A two-dimensional exciton moving across a magnetic field

An electron and a hole with mass ratio m_h/m_e = 1 have pseudomomentum K = 1 across a field B = 0.5, which puts their guiding centres K/B = 2 apart. In units with reduced mass and Coulomb coupling 1, their relative motion has H = ½p² + 0.03125(x − 2)² + 0.03125y² − 1/r. Enclose E, the lowest level with odd parity under y → −y, in the 2D continuum.

Bounds, including intermediate ones, are rounded outwards (lower ones down, upper ones up). Gaps and percentages come from the printed numbers.

Expanded, H = H₀ − 1/r with H₀ = ½p² + 0.03125r² − 0.125x + 0.125. Its normal modes have Ω = 0.25 along x; Ω = 0.25 along y, with one quantum of 0.25 for the odd parity. So its spectrum in the sector starts at E₀ = 0.5.

Dropping the harmonic terms leaves the Coulomb level n = 3/2, so E ≥ −2/9. Giving 0.345p² to the attraction puts its level n = 3/2 at −(2/9)/0.69. Then H₀ − 0.345p² starts at 0.5·√0.31 ≥ 0.2783. Together, E ≥ −0.0438. From above, the trial function r e^(−λr) with n, abs(m) = 3/2, 1 has ⟨H⟩ = 0.5λ² − (2/3)λ + 0.125 + (5/32)/λ², and λ = 0.99 gives E ≤ 0.1145.

To prove E ≥ ε, show that H − ε has no negative eigenvalue. For a share t of the kinetic energy, write H − ε = [t(p² + λ²)/2 − 1/r] + W. The bracket is diagonal in the Sturmians, which are Coulomb functions with the common exponent λ and ⟨1/r⟩ = 1. Its entries are tλn − 1, with n = radial nodes + |m| + ½, so only the first few are negative. If W ≥ 0, then W ≥ WP(PWP)⁻¹PW for any projector P (Aronszajn), and with P on a few Sturmians that leaves a finite matrix. For one function φ, with w = ⟨s, Wφ⟩ on each Sturmian s, the determinant changes sign, so that one negative eigenvalue is lifted, if ⟨φ, Wφ⟩ + Σw²/(tλn − 1) < 0. Sturmians left out of a table have w = 0.

Take t = 0.51, λ = 1.1 and ε = 0.037. Then H₀ − 0.255p² starts at 0.5·√0.49 ≥ 0.35000. That is at least ε + tλ²/2 = 0.34555, so W ≥ 0. For the single Sturmian φ with n, abs(m) = 3/2, 1,
  Wφ = [0.8085/r − 0.517 + 0.03125r² − 0.125x]φ.
The table has each operator's element between s and φ at λ = 1. By scaling, w is their sum with the weights −0.517/1.1 = −0.47, 0.03125/1.1³ ≈ 0.023479 and −0.125/1.1² ≈ −0.10331, plus 0.8085 for s = φ.
s (n, abs(m)) | overlap | r² | x | w | tλn − 1 | w²/(tλn − 1)
3/2, 1 | 3/2 | 15/2 | 0 | 0.2796 | −0.1585 | −0.4932
5/2, 1 | −√3/2 | −15√3/2 | 0 | 0.1020 | 0.4025 | 0.02585
5/2, 2 | 0 | 0 | 5√3/4 | −0.2237 | 0.4025 | 0.1243
7/2, 1 | 0 | 15√6/4 | 0 | 0.2157 | 0.9635 | 0.04829
7/2, 2 | 0 | 0 | −√15/4 | 0.1000 | 0.9635 | 0.01038
9/2, 1 | 0 | −3√10/4 | 0 | −0.05569 | 1.5245 | 0.0020
The last column and ⟨φ, Wφ⟩ = 0.2796 add up to −0.0028 < 0. That lifts the bracket's only negative entry, so E ≥ 0.037.

A mixture φ = Σ c·s does better, at t = 0.5, λ = 1.1 and ε = 0.049. Then H₀ − 0.25p² starts at 0.5·√0.5 ≥ 0.35355. That covers ε + tλ²/2 = 0.3515. With ⟨X⟩ for ⟨s, Xφ⟩ at λ = 1.1,
  w = ⟨s, Wφ⟩ = 0.55·n·c − 0.529⟨1⟩ + 0.03125⟨r²⟩ − 0.125⟨x⟩.
s (n, abs(m)) | c | ⟨1⟩ | ⟨r²⟩ | ⟨x⟩ | w | tλn − 1 | w²/(tλn − 1)
3/2, 1 | 20 | 28.847 | 125.32 | 5.3679 | 4.485 | −0.175 | −114.9
5/2, 1 | −2 | −19.006 | −215.69 | −9.2975 | 1.726 | 0.375 | 7.944
5/2, 2 | 3 | 6.8182 | 59.166 | 39.793 | −2.607 | 0.375 | 18.12
7/2, 1 | −1 | −0.61052 | 130.86 | 6.5743 | 1.666 | 0.925 | 3.001
7/2, 2 | 0 | −3.049 | −79.38 | −17.46 | 1.315 | 0.925 | 1.869
7/2, 3 | 0 | 0 | 0 | 11.88 | −1.485 | 0.925 | 2.384
9/2, 1 | 0 | 1.7604 | 8.4481 | −1.6975 | −0.4551 | 1.475 | 0.14
9/2, 2 | 0 | 0 | 45.83 | −4.155 | 1.952 | 1.475 | 2.583
9/2, 3 | 0 | 0 | 0 | −4.491 | 0.5614 | 1.475 | 0.21
11/2, 1 | 0 | 0 | −38.03 | 0 | −1.188 | 2.025 | 0.70
11/2, 2 | 0 | 0 | −10.00 | 2.593 | −0.6366 | 2.025 | 0.20
13/2, 1 | 0 | 0 | 10.54 | 0 | 0.3294 | 2.575 | 0.042
Here Σ cw = 76.76 and the last column sums to −77.71. Their total is negative, so E ≥ 0.049.

Now P takes all Sturmians with n ≤ N. The upper bound is Rayleigh–Ritz's in the same shells, with its own λ, and both are checked in interval arithmetic.
N | functions | λ | t | lower | upper | gap/binding | seconds, given λ
3/2 | 1 | 1.1 | 0.51 | 0.037 | 0.115 | 0.17 | 0.01
5/2 | 3 | 1.4 | 0.36 | 0.0464 | 0.068 | 0.048 | 0.01
7/2 | 6 | 1.2 | 0.446 | 0.0504 | 0.0555 | 0.011 | 0.02
11/2 | 15 | 1.5 | 0.3204 | 0.051734 | 0.05202 | 6.4e-4 | 0.02
15/2 | 28 | 1.5 | 0.3203 | 0.0518161 | 0.0518314 | 3.4e-5 | 0.03
21/2 | 55 | 2 | 0.1979 | 0.05182185 | 0.05182220 | 7.8e-7 | 0.05
The binding energy obeys 0.44817780 ≤ E₀ − E ≤ 0.44817815, and relative gaps use its lower end. The earlier lower bounds fall short of the best upper one by 61% (free atom), 21% (shared kinetic energy), 3.3% (one-function projection) and 0.63% (mixture).

Perturbation theory from −2/9 adds 61/128 at first order, and −0.8829 (|m| = 1) and −0.2719 (|m| = 2) at second order. Its total, −0.900, is below the best lower bound by 212% of the binding energy.

Keeping only the lowest angular momenta, at N = 15/2 and the same λ, with t searched afresh:
max abs(m) | its weight in ψ at N = 21/2 (uncertified) | lower | upper
1 | 0.88646 | 0.038 | 0.098
2 | 0.10562 | 0.05140 | 0.0567
3 | 0.00750 | 0.051801 | 0.05220
4 | 4.0e-4 | 0.0518153 | 0.051852
5 | 1.7e-5 | 0.0518156 | 0.051833

The best Ritz function's moments (uncertified), with the first trial's in brackets, are ⟨1/r⟩ ≈ 0.573 (0.660), ⟨x²⟩ ≈ 2.06 (1.28), ⟨y²⟩ ≈ 3.74 (3.83) and ⟨x⟩ ≈ 0.795 (0).

Other levels, bounded the same way:
sector | level | lower | upper | level − E ≥ | ≤
even in y | 1 | −1.86464 | −1.86463 | −1.91647 | −1.91645

The sector's lowest level of H + gx is concave in g, and its slope is the mean ⟨x⟩. So the chords between lower bounds at ±g and E ≤ 0.05182220 enclose that mean.
g | lower at g | lower at −g | mean ≥ | ≤
0.04 | 0.07739234 | 0.01246786 | 0.63 | 0.99
0.004 | 0.05493387 | 0.04857401 | 0.777 | 0.813
0.0004 | 0.05213910 | 0.05150321 | 0.7922 | 0.7975
The exciton's velocity is dE/dK = 0.125·(2 − ⟨x⟩), so 0.15031 ≤ dE/dK ≤ 0.15098, against 0.25 without the field.